What an optimal T2′ certificate looks like

Example 1: protonated hydrogen cyanide with its C–N bond stretched to 1.70 Å, in cc-pVDZ

Protonated hydrogen cyanide (CH₂N⁺, SMILES C#[NH+]), with its C–N bond stretched from 1.13 to 1.70 Å. Its nuclei are fixed at these points, in Å:
C 0 0 0.903
N 0 0 −0.797
H3 0 0 1.977
H4 0 0 −1.813
We keep 10 electrons in 36 localized RHF/cc-pVDZ orbitals, and freeze 4 core electrons. Filled in Hartree–Fock: 1 = σ(C–N), 2 = πx(C–N), 3 = πy(C–N), 4 = σ(C–H3), 5 = σ(N–H4). Empty: 6 = σ*(C–N), 7 = πx*(C–N), 8 = πy*(C–N), 9 = σ*(C–H3), 10 = σ*(N–H4). Outer (empty, and beyond the valence shells): 11–19 = s, px, py, pz, dxy, dyz, dz², dxz, dx²−y² on C; 20–28 = s, px, py, pz, dxy, dyz, dz², dxz, dx²−y² on N; 29–32 = s, px, py, pz on H3; 33–36 = s, px, py, pz on H4.

H is the Hamiltonian in these orbitals, defined by its integrals rounded to doubles, and E₀ is its lowest singlet energy, in this finite basis and not the continuum. Energies are in millihartree, measured from the Hartree–Fock energy, rounded to −92.78553 hartree. Hartree–Fock means the solution that our iterations reach, which need not be the lowest. Bounds are proved, rounding errors included, and other numbers are only computed. The bounds are rounded outwards, and the windows between them come from the printed numbers. A solve can stop short of its optimum, usually by under 0.1 millihartree, so two solves of the same program can differ slightly.

A lower bound L comes from a semidefinite program that writes H − L as a sum of squares, plus terms that vanish at this electron number and spin. The P, Q and G conditions supply the squares O†O in which O is a sum of terms a_p a_q (P), of terms a†_p a†_q (Q), or of terms a†_p a_q and a constant (G). The T2′ condition supplies (C + u)†(C + u) + (C + v)(C + v)†, whose three-body parts cancel. Here C is a sum of cubic terms a†_p a_q a_r, and u and v are sums of single annihilators. We use the doublet part of T2′, in which C has spin ½ and is a sum of terms E_pq a_r, where E_pq = a†_p↑ a_q↑ + a†_p↓ a_q↓. The dual program minimizes the energy over one- and two-electron density matrices that give the vanishing terms a zero mean and no allowed square a negative one. No real state need have these relaxed density matrices. A square's mean is a quadratic form in its coefficients, so each condition says that this form's matrix has no negative eigenvalue. To write it, we normal-order the terms with respect to Hartree–Fock, and count distinct products of spin-orbital operators as orthonormal.

An upper bound comes from a trial state, for which we try two or more choices of orbitals and starting point, suggested by a rough solve with T2′, and keep the most promising. Apart from the bound, we compute the state's second-order perturbation correction, from a random sample of its terms if there are too many to sum. After the rough solve, each solve starts near the trial state's density matrices or from an earlier solution, so a relaxed value that hardly affects the lower bound can stay too close to the trial state's.

A selected-CI trial state of about 1 million determinants in localized orbitals gives E₀ ≤ −436.7, and second-order perturbation theory would lower its energy by 2.3. P, Q and G give E₀ ≥ −528.0, so the window between the bounds is 91.3 wide. Adding T2′ gives E₀ ≥ −446.4, a window of 9.7.

Where the energy is. The pair energy of two occupied orbitals is the mean of the terms of H that move an electron from each into the empty orbitals.
pair (a selection) | in the trial state | relaxed, with P, Q and G | relaxed, with T2′ too
1,1: σ(C–N), σ(C–N) | −26.2 | −35.8 | −27.3
1,2: σ(C–N), πx(C–N) | −42.9 | −49.2 | −42.7
1,5: σ(C–N), σ(N–H4) | −12.3 | −14.6 | −12.7
2,3: πx(C–N), πy(C–N) | −51.8 | −59.2 | −53.5
2,5: πx(C–N), σ(N–H4) | −16.8 | −21.4 | −17.0
3,3: πy(C–N), πy(C–N) | −46.8 | −51.6 | −46.7
4,4: σ(C–H3), σ(C–H3) | −25.5 | −35.2 | −26.4
5,5: σ(N–H4), σ(N–H4) | −18.4 | −28.2 | −19.1

Where the slack is. The certificate isn't unique, since a conserved quantity such as N̂ times an annihilator can be moved between C and u and v. We move all of those out of C, which makes its coefficients traceless. A block's weight is the sum of its squared coefficients, its rank counts its orthogonal squares that weigh over 1 millihartree, and its slack is the mean of its squares in the trial state. The slacks add up to the window, apart from rounding. A spin multiplet of squares counts once in the rank, and in full in the weight. With T2′, the ranks can depend on how many squares our solver starts with, and need not be what the optimum requires. With P, Q and G alone:
block | rank | weight | slack
singlet P | 498 | 80000 | 16.58
triplet P | 418 | 150000 | 10.16
singlet Q | 7 | 450 | 2.78
triplet Q | 1 | 56 | 0.69
singlet G | 152 | 58000 | 42.19
triplet G | 92 | 29000 | 18.82
With T2′:
block | rank | weight | slack
singlet P | 259 | 25000 | 0.25
triplet P | 194 | 26000 | 0.04
singlet Q | 1 | 26 | 0.02
triplet Q | 0 | under 1 | 0.00
singlet G | 25 | 5800 | 0.89
triplet G | 4 | 68 | 0.00
T2′ | 49 | 89000 | 8.39

Dressed annihilators. The Hartree–Fock state is annihilated by a_s if s is empty and by a†_s if s is filled. So call a_s the leading term of s, in u if s is empty and in v if it is filled. Let Z be the Gram matrix of the T2′ squares' coefficients, shared equally between the two spins, and let W be its block on the leading terms. Column s of Z W⁻¹ defines a square τ_s with the coefficient 1 on the leading term of s and 0 on the other leading terms. With no repulsion, W could be f − μ on the empty orbitals and μ − f on the filled ones, for the Fock matrix f and a Fermi level μ. The table compares them, for the valence orbitals and one outer orbital of each type. It then gives, in thousandths, the trial state's mean of the leading term's square alone (n_s or 1 − n_s, for one spin), its mean of τ_s, and the mean of τ_s at the relaxed density matrices of P, Q and G, where a negative value is a violation. We start the solver with each W_ss near |f_ss − μ|. We stop it once the bound has settled, so a W_ss that hardly affects the bound can still be well off its optimal value.
orbital (a selection) | f_ss | W_ss | leading term alone | τ_s | τ_s, relaxed
1 σ(C–N) | −1062 | 312 | 50.8 | 1.34 | −21.2
2 πx(C–N) | −692 | 37 | 142.3 | 8.32 | −13.6
3 πy(C–N) | −692 | 37 | 142.3 | 8.36 | −13.8
4 σ(C–H3) | −1196 | 348 | 22.8 | 0.85 | −14.0
5 σ(N–H4) | −1322 | 498 | 16.1 | 0.59 | −11.9
6 σ*(C–N) | 18 | 225 | 48.9 | 3.65 | −10.8
7 πx*(C–N) | −258 | 51 | 131.5 | 7.38 | −32.1
8 πy*(C–N) | −258 | 51 | 131.5 | 7.38 | −32.0
9 σ*(C–H3) | 214 | 440 | 11.0 | 0.74 | −2.4
10 σ*(N–H4) | 240 | 433 | 11.3 | 0.68 | −2.0
11 outer s(C) | 615 | 822 | 1.4 | 0.08 | −0.3
12 outer px(C) | 394 | 613 | 2.4 | 0.14 | −0.5
15 outer dxy(C) | 1042 | 1235 | 1.5 | 0.05 | −0.9
20 outer s(N) | 1251 | 1350 | 1.5 | 0.07 | −0.4
21 outer px(N) | 750 | 867 | 4.4 | 0.14 | −1.2
24 outer dxy(N) | 1763 | 1861 | 1.8 | 0.05 | −1.3
29 outer s(H3) | 282 | 424 | 0.9 | 0.08 | 0.0
30 outer px(H3) | 1396 | 1417 | 0.6 | 0.03 | −0.2

Off the diagonal:
orbitals (a selection) | f_st | W_st
1,5 (occupied) | −132 | 85
1,4 (occupied) | −86 | 65
4,5 (occupied) | −17 | 11
17,26 (empty) | −487 | −459
26,33 (empty) | 464 | 400
26,36 (empty) | −461 | −444
17,32 (empty) | 449 | 425

Double excitations. If the state has the amplitude t on the excitation i↑ j↓ → a↑ b↓, then to first order τ_a needs the term −t E_bj a_i and τ_i the term t E_jb a_a, in order to vanish on it. First-order perturbation theory with the diagonal of f gives t = −(ai|bj)/Δ, where Δ = f_aa + f_bb − f_ii − f_jj. The trial state's counterpart is ⟨a†_a↑ a†_b↓ a_j↓ a_i↑⟩.
i,j → a,b (a selection) | (ai|bj) | Δ | first-order t | trial state | coefficient in τ_a | in τ_i
1,1 → 6,6: σ(C–N), σ(C–N) → σ*(C–N), σ*(C–N) | 184 | 2160 | −0.085 | −0.098 | 0.103 | −0.115
1,1 → 10,10: σ(C–N), σ(C–N) → σ*(N–H4), σ*(N–H4) | 33 | 2604 | −0.013 | −0.018 | 0.018 | −0.017
1,3 → 6,8: σ(C–N), πy(C–N) → σ*(C–N), πy*(C–N) | 135 | 1514 | −0.089 | −0.079 | 0.093 | −0.096
1,5 → 10,10: σ(C–N), σ(N–H4) → σ*(N–H4), σ*(N–H4) | −46 | 2864 | 0.016 | 0.023 | −0.024 | 0.022
2,1 → 6,7: πx(C–N), σ(C–N) → σ*(C–N), πx*(C–N) | 24 | 1514 | −0.016 | −0.048 | 0.029 | −0.038
2,2 → 7,7: πx(C–N), πx(C–N) → πx*(C–N), πx*(C–N) | 160 | 868 | −0.184 | −0.240 | 0.257 | −0.184
2,3 → 7,8: πx(C–N), πy(C–N) → πx*(C–N), πy*(C–N) | 133 | 868 | −0.153 | −0.119 | 0.184 | −0.149
2,4 → 7,9: πx(C–N), σ(C–H3) → πx*(C–N), σ*(C–H3) | 36 | 1844 | −0.020 | −0.021 | 0.022 | −0.020
3,2 → 7,8: πy(C–N), πx(C–N) → πx*(C–N), πy*(C–N) | 14 | 868 | −0.016 | −0.100 | 0.057 | −0.031
3,3 → 6,6: πy(C–N), πy(C–N) → σ*(C–N), σ*(C–N) | 30 | 1420 | −0.021 | −0.034 | 0.077 | −0.043
3,3 → 7,7: πy(C–N), πy(C–N) → πx*(C–N), πx*(C–N) | 14 | 868 | −0.016 | −0.019 | 0.016 | −0.004
3,3 → 8,22: πy(C–N), πy(C–N) → πy*(C–N), outer py(N) | 49 | 1876 | −0.026 | −0.016 | 0.007 | −0.011
3,3 → 22,22: πy(C–N), πy(C–N) → outer py(N), outer py(N) | 78 | 2884 | −0.027 | −0.016 | 0.034 | −0.018
3,4 → 6,8: πy(C–N), σ(C–H3) → σ*(C–N), πy*(C–N) | 11 | 1648 | −0.007 | −0.016 | 0.013 | −0.019
3,5 → 8,10: πy(C–N), σ(N–H4) → πy*(C–N), σ*(N–H4) | −52 | 1996 | 0.026 | 0.021 | −0.021 | 0.020
4,2 → 7,9: σ(C–H3), πx(C–N) → πx*(C–N), σ*(C–H3) | 16 | 1844 | −0.009 | −0.025 | 0.023 | −0.012
4,4 → 8,8: σ(C–H3), σ(C–H3) → πy*(C–N), πy*(C–N) | 53 | 1876 | −0.028 | −0.026 | 0.032 | −0.048
4,4 → 9,9: σ(C–H3), σ(C–H3) → σ*(C–H3), σ*(C–H3) | 135 | 2820 | −0.048 | −0.064 | 0.061 | −0.045
4,4 → 30,30: σ(C–H3), σ(C–H3) → outer px(H3), outer px(H3) | 63 | 5184 | −0.012 | −0.014 | 0.012 | −0.012
5,2 → 7,10: σ(N–H4), πx(C–N) → πx*(C–N), σ*(N–H4) | −20 | 1996 | 0.010 | 0.022 | −0.020 | 0.017
5,2 → 10,21: σ(N–H4), πx(C–N) → σ*(N–H4), outer px(N) | −54 | 3004 | 0.018 | 0.017 | −0.017 | 0.016
5,5 → 10,10: σ(N–H4), σ(N–H4) → σ*(N–H4), σ*(N–H4) | 124 | 3124 | −0.040 | −0.051 | 0.046 | −0.043

Other terms. These are the largest coefficients of E_pq a_r in some of the τ_s. Before each we give the integral (sr|pq), to which its product with a†_s contributes.

τ_1, led by σ(C–N):
p,q,r | (sr|pq) | coefficient
33,10,10: outer s(H4), σ*(N–H4), σ*(N–H4) | 20 | −0.13
29,9,9: outer s(H3), σ*(C–H3), σ*(C–H3) | 12 | −0.12
1,6,6: σ(C–N), σ*(C–N), σ*(C–N) | 184 | −0.11
33,10,33: outer s(H4), σ*(N–H4), outer s(H4) | 21 | −0.11
35,35,5: outer py(H4), outer py(H4), σ(N–H4) | −87 | 0.10
26,26,6: outer dz²(N), outer dz²(N), σ*(C–N) | −156 | 0.10
34,34,5: outer px(H4), outer px(H4), σ(N–H4) | −87 | 0.10
27,27,6: outer dxz(N), outer dxz(N), σ*(C–N) | −153 | 0.10

τ_6, led by σ*(C–N):
p,q,r | (sr|pq) | coefficient
6,1,17: σ*(C–N), σ(C–N), outer dz²(C) | −33 | 0.18
6,1,26: σ*(C–N), σ(C–N), outer dz²(N) | −21 | 0.17
4,4,14: σ(C–H3), σ(C–H3), outer pz(C) | 57 | −0.15
9,9,4: σ*(C–H3), σ*(C–H3), σ(C–H3) | −48 | −0.15
31,31,14: outer py(H3), outer py(H3), outer pz(C) | 24 | −0.15
30,30,14: outer px(H3), outer px(H3), outer pz(C) | 24 | −0.15
9,9,14: σ*(C–H3), σ*(C–H3), outer pz(C) | 47 | −0.15
18,7,14: outer dxz(C), πx*(C–N), outer pz(C) | 2 | −0.14

τ_7, led by πx*(C–N):
p,q,r | (sr|pq) | coefficient
21,21,2: outer px(N), outer px(N), πx(C–N) | −144 | −0.36
24,24,2: outer dxy(N), outer dxy(N), πx(C–N) | −176 | −0.30
28,28,2: outer dx²−y²(N), outer dx²−y²(N), πx(C–N) | −176 | −0.30
2,2,2: πx(C–N), πx(C–N), πx(C–N) | −83 | −0.29
12,7,7: outer px(C), πx*(C–N), πx*(C–N) | −95 | −0.28
27,27,2: outer dxz(N), outer dxz(N), πx(C–N) | −169 | −0.28
7,2,2: πx*(C–N), πx(C–N), πx(C–N) | 160 | 0.26
4,4,2: σ(C–H3), σ(C–H3), πx(C–N) | 139 | 0.25

τ_9, led by σ*(C–H3):
p,q,r | (sr|pq) | coefficient
9,9,4: σ*(C–H3), σ*(C–H3), σ(C–H3) | −40 | −0.11
9,4,9: σ*(C–H3), σ(C–H3), σ*(C–H3) | −40 | −0.11
31,4,31: outer py(H3), σ(C–H3), outer py(H3) | −66 | −0.10
30,4,30: outer px(H3), σ(C–H3), outer px(H3) | −66 | −0.10
32,9,32: outer pz(H3), σ*(C–H3), outer pz(H3) | 115 | 0.09
30,30,4: outer px(H3), outer px(H3), σ(C–H3) | −111 | −0.08
14,9,9: outer pz(C), σ*(C–H3), σ*(C–H3) | 10 | −0.07
31,31,4: outer py(H3), outer py(H3), σ(C–H3) | −111 | −0.07

How the squares rebuild H. The term a†_s↑ a†_p↓ a_q↓ a_r↑ has the coefficient (sr|pq) in H. The T2′ squares supply it through products of a cubic term with a single operator from u or v, which can carry any of the four indices, and through products of two cubic terms. Up to rounding, the parts in each row add up to the integral.
integral (a selection) | value | single s | single r | single p | single q | two cubic terms | P | Q and G
(1,6|1,6) | 184 | 37 | 22 | 37 | 22 | 42 | 6 | 17
(1,6|23,6) | −81 | −13 | −1 | −17 | 5 | −38 | −3 | −15
(2,5|2,5) | 63 | 0 | 24 | 0 | 24 | 4 | 1 | 8
(2,5|20,21) | 59 | 1 | 26 | 12 | −1 | 10 | 0 | 12
(3,8|3,8) | 160 | 8 | 17 | 8 | 17 | 92 | 7 | 11
(4,9|32,9) | 71 | −41 | 2 | 5 | −3 | 56 | 21 | 32
(9,32|9,32) | 115 | −1 | 31 | −1 | 31 | −4 | 62 | −2
(10,36|10,36) | 116 | −1 | 32 | −1 | 32 | 2 | 52 | 0

Example 2: protonated hydrogen cyanide with its C–N bond stretched to 1.45 Å, in 6-31G*

The definitions and methods carry over from above, with every symbol now referring to this example.

Protonated hydrogen cyanide (CH₂N⁺, SMILES C#[NH+]), with its C–N bond stretched from 1.13 to 1.45 Å. Its nuclei are fixed at these points, in Å:
C 0 0 0.769
N 0 0 −0.681
H3 0 0 1.844
H4 0 0 −1.696
We keep 10 electrons in 30 localized RHF/6-31G* orbitals, and freeze 4 core electrons. Filled in Hartree–Fock: 1 = σ(C–N), 2 = πx(C–N), 3 = πy(C–N), 4 = σ(C–H3), 5 = σ(N–H4). Empty: 6 = σ*(C–N), 7 = πx*(C–N), 8 = πy*(C–N), 9 = σ*(C–H3), 10 = σ*(N–H4). Outer (empty, and beyond the valence shells): 11–19 = s, px, py, pz, dxy, dyz, dz², dxz, dx²−y² on C; 20–28 = s, px, py, pz, dxy, dyz, dz², dxz, dx²−y² on N; 29 = s on H3; 30 = s on H4.

Energies are in millihartree, measured from the Hartree–Fock energy, rounded to −92.97206 hartree.

A selected-CI trial state of about 1 million determinants in localized orbitals gives E₀ ≤ −362.7, and second-order perturbation theory would lower its energy by 1.1. P, Q and G give E₀ ≥ −439.7, so the window between the bounds is 77.0 wide. Adding T2′ gives E₀ ≥ −367.8, a window of 5.1.

Where the energy is.
pair (a selection) | in the trial state | relaxed, with P, Q and G | relaxed, with T2′ too
1,1: σ(C–N), σ(C–N) | −21.0 | −30.7 | −21.5
1,2: σ(C–N), πx(C–N) | −35.7 | −41.2 | −35.9
1,4: σ(C–N), σ(C–H3) | −5.6 | −7.1 | −5.8
1,5: σ(C–N), σ(N–H4) | −7.9 | −9.0 | −8.1
2,3: πx(C–N), πy(C–N) | −52.6 | −59.7 | −53.3
3,3: πy(C–N), πy(C–N) | −37.6 | −43.8 | −38.2
3,4: πy(C–N), σ(C–H3) | −11.0 | −13.0 | −11.2
3,5: πy(C–N), σ(N–H4) | −17.3 | −21.2 | −17.5
4,4: σ(C–H3), σ(C–H3) | −24.8 | −33.2 | −25.3
4,5: σ(C–H3), σ(N–H4) | −0.5 | −0.8 | −0.5
5,5: σ(N–H4), σ(N–H4) | −20.9 | −30.3 | −21.3

Where the slack is. With P, Q and G alone:
block | rank | weight | slack
singlet P | 326 | 52000 | 14.01
triplet P | 262 | 93000 | 10.11
singlet Q | 7 | 500 | 2.04
triplet Q | 0 | under 1 | 0.00
singlet G | 127 | 48000 | 35.13
triplet G | 71 | 23000 | 15.52
With T2′:
block | rank | weight | slack
singlet P | 144 | 13000 | 0.09
triplet P | 101 | 10000 | 0.02
singlet Q | 1 | 30 | 0.01
triplet Q | 0 | under 1 | 0.00
singlet G | 19 | 4000 | 0.57
triplet G | 2 | 16 | 0.00
T2′ | 40 | 71000 | 4.21

Dressed annihilators.
orbital (a selection) | f_ss | W_ss | leading term alone | τ_s | τ_s, relaxed
1 σ(C–N) | −1258 | 489 | 26.6 | 0.44 | −13.2
2 πx(C–N) | −745 | 89 | 82.1 | 2.01 | −8.4
3 πy(C–N) | −745 | 89 | 82.1 | 2.02 | −8.4
4 σ(C–H3) | −1155 | 383 | 19.0 | 0.41 | −9.4
5 σ(N–H4) | −1282 | 522 | 15.7 | 0.33 | −9.8
6 σ*(C–N) | 271 | 437 | 24.5 | 0.56 | −6.8
7 πx*(C–N) | −194 | 79 | 73.7 | 2.13 | −15.0
8 πy*(C–N) | −194 | 79 | 73.7 | 2.12 | −15.0
9 σ*(C–H3) | 261 | 485 | 9.7 | 0.20 | −1.7
10 σ*(N–H4) | 258 | 467 | 10.2 | 0.19 | −1.7
11 outer s(C) | 593 | 830 | 1.4 | 0.04 | −0.3
12 outer px(C) | 464 | 686 | 1.9 | 0.05 | −0.3
15 outer dxy(C) | 1608 | 1750 | 1.1 | 0.03 | −0.6
20 outer s(N) | 1244 | 1390 | 1.4 | 0.03 | −0.3
21 outer px(N) | 692 | 848 | 3.8 | 0.07 | −0.8
24 outer dxy(N) | 1703 | 1828 | 1.9 | 0.03 | −1.1
29 outer s(H3) | 596 | 767 | 1.0 | 0.03 | 0.0

Off the diagonal:
orbitals (a selection) | f_st | W_st
1,5 (occupied) | −174 | 134
1,4 (occupied) | −95 | 74
26,30 (empty) | 507 | 457
17,29 (empty) | 444 | 392
16,25 (empty) | 429 | 383
20,26 (empty) | 415 | 378

Double excitations.
i,j → a,b (a selection) | (ai|bj) | Δ | first-order t | trial state | coefficient in τ_a | in τ_i
1,1 → 6,6: σ(C–N), σ(C–N) → σ*(C–N), σ*(C–N) | 177 | 3058 | −0.058 | −0.069 | 0.068 | −0.064
1,3 → 6,8: σ(C–N), πy(C–N) → σ*(C–N), πy*(C–N) | 128 | 2080 | −0.062 | −0.060 | 0.064 | −0.058
2,2 → 6,6: πx(C–N), πx(C–N) → σ*(C–N), σ*(C–N) | 34 | 2032 | −0.017 | −0.026 | 0.040 | −0.025
2,2 → 21,21: πx(C–N), πx(C–N) → outer px(N), outer px(N) | 73 | 2874 | −0.025 | −0.019 | 0.029 | −0.017
2,3 → 7,8: πx(C–N), πy(C–N) → πx*(C–N), πy*(C–N) | 128 | 1102 | −0.116 | −0.104 | 0.146 | −0.112
2,5 → 7,10: πx(C–N), σ(N–H4) → πx*(C–N), σ*(N–H4) | −52 | 2091 | 0.025 | 0.022 | −0.025 | 0.019
3,1 → 6,8: πy(C–N), σ(C–N) → σ*(C–N), πy*(C–N) | 28 | 2080 | −0.013 | −0.032 | 0.023 | −0.026
3,2 → 7,8: πy(C–N), πx(C–N) → πx*(C–N), πy*(C–N) | 14 | 1102 | −0.013 | −0.059 | 0.052 | −0.034
3,3 → 8,8: πy(C–N), πy(C–N) → πy*(C–N), πy*(C–N) | 156 | 1102 | −0.142 | −0.183 | 0.221 | −0.159
3,4 → 8,9: πy(C–N), σ(C–H3) → πy*(C–N), σ*(C–H3) | 36 | 1967 | −0.018 | −0.019 | 0.020 | −0.015
4,3 → 8,9: σ(C–H3), πy(C–N) → πy*(C–N), σ*(C–H3) | 16 | 1967 | −0.008 | −0.022 | 0.020 | −0.012
4,4 → 7,7: σ(C–H3), σ(C–H3) → πx*(C–N), πx*(C–N) | 49 | 1922 | −0.025 | −0.027 | 0.033 | −0.042
4,4 → 9,9: σ(C–H3), σ(C–H3) → σ*(C–H3), σ*(C–H3) | 147 | 2832 | −0.052 | −0.069 | 0.068 | −0.047
5,2 → 7,10: σ(N–H4), πx(C–N) → πx*(C–N), σ*(N–H4) | −19 | 2091 | 0.009 | 0.020 | −0.019 | 0.015
5,2 → 10,21: σ(N–H4), πx(C–N) → σ*(N–H4), outer px(N) | −57 | 2977 | 0.019 | 0.018 | −0.020 | 0.016
5,5 → 10,10: σ(N–H4), σ(N–H4) → σ*(N–H4), σ*(N–H4) | 145 | 3080 | −0.047 | −0.061 | 0.057 | −0.048

Other terms.

τ_1, led by σ(C–N):
p,q,r | (sr|pq) | coefficient
30,10,10: outer s(H4), σ*(N–H4), σ*(N–H4) | 16 | −0.14
30,30,10: outer s(H4), outer s(H4), σ*(N–H4) | 42 | −0.12
30,10,30: outer s(H4), σ*(N–H4), outer s(H4) | 20 | −0.11
29,9,29: outer s(H3), σ*(C–H3), outer s(H3) | 10 | −0.09
29,9,9: outer s(H3), σ*(C–H3), σ*(C–H3) | 9 | −0.09
29,29,9: outer s(H3), outer s(H3), σ*(C–H3) | 26 | −0.09
30,30,5: outer s(H4), outer s(H4), σ(N–H4) | −35 | 0.09
30,5,30: outer s(H4), σ(N–H4), outer s(H4) | −14 | 0.08

τ_4, led by σ(C–H3):
p,q,r | (sr|pq) | coefficient
29,9,9: outer s(H3), σ*(C–H3), σ*(C–H3) | −35 | 0.24
9,9,4: σ*(C–H3), σ*(C–H3), σ(C–H3) | 651 | −0.24
29,29,4: outer s(H3), outer s(H3), σ(C–H3) | 452 | −0.21
29,29,9: outer s(H3), outer s(H3), σ*(C–H3) | −101 | 0.21
14,9,9: outer pz(C), σ*(C–H3), σ*(C–H3) | −51 | −0.15
4,4,4: σ(C–H3), σ(C–H3), σ(C–H3) | 722 | −0.14
29,9,29: outer s(H3), σ*(C–H3), outer s(H3) | −65 | 0.13
9,17,4: σ*(C–H3), outer dz²(C), σ(C–H3) | 42 | −0.10

τ_5, led by σ(N–H4):
p,q,r | (sr|pq) | coefficient
30,10,10: outer s(H4), σ*(N–H4), σ*(N–H4) | −27 | 0.18
10,10,5: σ*(N–H4), σ*(N–H4), σ(N–H4) | 665 | −0.17
30,30,10: outer s(H4), outer s(H4), σ*(N–H4) | −84 | 0.17
30,30,5: outer s(H4), outer s(H4), σ(N–H4) | 469 | −0.16
30,10,30: outer s(H4), σ*(N–H4), outer s(H4) | −63 | 0.13
23,10,10: outer pz(N), σ*(N–H4), σ*(N–H4) | 57 | 0.10
10,26,5: σ*(N–H4), outer dz²(N), σ(N–H4) | 25 | −0.10
5,5,5: σ(N–H4), σ(N–H4), σ(N–H4) | 785 | −0.10

τ_9, led by σ*(C–H3):
p,q,r | (sr|pq) | coefficient
29,29,4: outer s(H3), outer s(H3), σ(C–H3) | −101 | −0.14
9,9,4: σ*(C–H3), σ*(C–H3), σ(C–H3) | −45 | −0.11
14,9,9: outer pz(C), σ*(C–H3), σ*(C–H3) | 3 | −0.09
16,8,29: outer dyz(C), πy*(C–N), outer s(H3) | 20 | −0.08
18,7,29: outer dxz(C), πx*(C–N), outer s(H3) | 20 | −0.08
9,4,9: σ*(C–H3), σ(C–H3), σ*(C–H3) | −45 | −0.08
9,4,4: σ*(C–H3), σ(C–H3), σ(C–H3) | 147 | 0.07
4,4,29: σ(C–H3), σ(C–H3), outer s(H3) | 142 | −0.07

How the squares rebuild H.
integral (a selection) | value | single s | single r | single p | single q | two cubic terms | P | Q and G
(1,2|1,27) | 49 | 7 | 1 | 7 | 26 | 3 | 0 | 5
(1,3|1,3) | 62 | 20 | 3 | 20 | 3 | 8 | 1 | 6
(1,3|6,8) | 47 | 17 | 6 | 8 | 3 | 8 | 1 | 3
(1,6|1,6) | 177 | 33 | 31 | 33 | 31 | 25 | 5 | 20
(1,6|23,6) | −74 | −16 | −1 | −14 | 7 | −25 | −1 | −24
(2,5|2,28) | 46 | 1 | 5 | 1 | 21 | 4 | 0 | 14
(3,8|3,8) | 156 | 16 | 21 | 16 | 21 | 63 | 3 | 15
(3,8|22,8) | −72 | −5 | −2 | −23 | 6 | −35 | 0 | −12
(9,29|9,29) | 102 | −6 | 4 | −6 | 4 | 18 | 87 | 1
(10,30|10,30) | 112 | −6 | 13 | −6 | 13 | 16 | 79 | 2